A spin-1 Coulomb problem with spin–orbit coupling along one axis, in a Zeeman field

In effective atomic units, H = ½p² + 0.2S_yp_z − 0.2S_z − 1/r, with spin-1 matrices S. Enclose E, the lowest level with L_z = m = 0 and even parity under z → −z combined with 2S_z² − 1, in the 3D continuum.

Bounds are rounded outwards (lower ones down, upper ones up), and each ε up to which W ≥ 0 is proved is rounded down. Gaps and percentages come from the printed numbers.

Without the attraction, H₀ has the lowest band ½p² − √((0.2p_z)² + 0.2²). At its minimum the spin lies along the field, and the energy is E₀ = −0.2.

Absorbing the coupling into a matrix gauge field costs at most 0.04/2, so the diamagnetic inequality gives E ≥ −0.5 − 0.02 − 0.2 = −0.72. Giving 0.43p² to the attraction puts its lowest level in this sector, n = 1, at −0.5/0.86. Then the band of H₀ − 0.43p² starts at −0.2²/0.28 − 0.14·0.2²/0.08 = −149/700. Together, E ≥ −0.7943. From above, the trial function e^(−λr) with nℓ, spin = 1s, +1 has ⟨H⟩ = 0.5λ² − λ − 0.2, and λ = 1 gives E ≤ −0.7.

To prove E ≥ ε, show that H − ε has no negative eigenvalue. For a share t of the kinetic energy, write H − ε = [t(p² + λ²)/2 − 1/r] + W. The bracket is diagonal in the Sturmians, which are Coulomb functions with the common exponent λ and ⟨1/r⟩ = 1. Its entries are tλn − 1, with n = radial nodes + ℓ + 1, so only the first few are negative. If W ≥ 0, then W ≥ WP(PWP)⁻¹PW for any projector P (Aronszajn), and with P on a few Sturmians that leaves a finite matrix.

Now P takes all Sturmians with n ≤ N. The upper bound is Rayleigh–Ritz's in the same shells, with its own λ, and both are checked in interval arithmetic.
N | functions | λ | t | lower | upper | gap/binding | seconds, given λ
1 | 2 | 1.1 | 0.836 | −0.7104 | −0.7000 | 0.020 | 0.01
2 | 5 | 1.1 | 0.83 | −0.707509 | −0.70734 | 3.3e-4 | 0.009
3 | 10 | 1.1 | 0.83 | −0.70747034 | −0.7074676 | 5.4e-6 | 0.009
5 | 24 | 1.1 | 0.83 | −0.70746978895 | −0.70746978866 | 5.7e-10 | 0.01
The binding energy obeys 0.50746978866 ≤ E₀ − E ≤ 0.50746978895, and relative gaps use its lower end. The earlier lower bounds fall short of the best upper one by 2.5% (diamagnetic inequality) and 17% (shared kinetic energy).

At N = 2 and λ = 1.1, a small t leaves more Sturmians with tλn < 1, and a large t makes W ≥ 0 fail sooner:
t | 1/(tλ) | W ≥ 0 is proved up to ε = | lower
0.08 | 11.4 | −0.2484 | none found
0.2 | 4.55 | −0.3210 | none found
0.5 | 1.82 | −0.5025 | −0.70782
0.83 | 1.10 | −0.7048 | −0.707509
0.91 | 0.999 | −0.8178 | −0.818

The best Ritz function's moments (uncertified), with the first trial's in brackets, are ⟨1/r⟩ ≈ 1.00 (1.00), ⟨r⟩ ≈ 1.49 (1.50), ⟨S_yp_z⟩ ≈ −0.0772 (0) and ⟨S_z⟩ ≈ 0.989 (1.00). The weights of ℓ = 0 and 1 are 0.9897 and 0.0102, with the rest at higher ℓ.

Other levels, bounded the same way:
sector | level | lower | upper | level − E ≥ | ≤
m = 0, odd parity | 1 | −0.52399 | −0.52395 | 0.18347 | 0.18352
m = 1, even parity | 1 | −0.32831 | −0.32830 | 0.37915 | 0.37917
m = 1, odd parity | 1 | −0.26167 | −0.26166 | 0.44579 | 0.44581

The sector's lowest level of H + gS_z is concave in g, and its slope is the mean ⟨S_z⟩. So the chords between lower bounds at ±g and E ≤ −0.70746978866 enclose that mean.
g | lower at g | lower at −g | mean ≥ | ≤
0.06 | −0.64821903442 | −0.76687505866 | 0.9875 | 0.9901
0.006 | −0.70153650571 | −0.71340456340 | 0.98888 | 0.98913
0.0006 | −0.70687639236 | −0.70806320044 | 0.988993 | 0.989020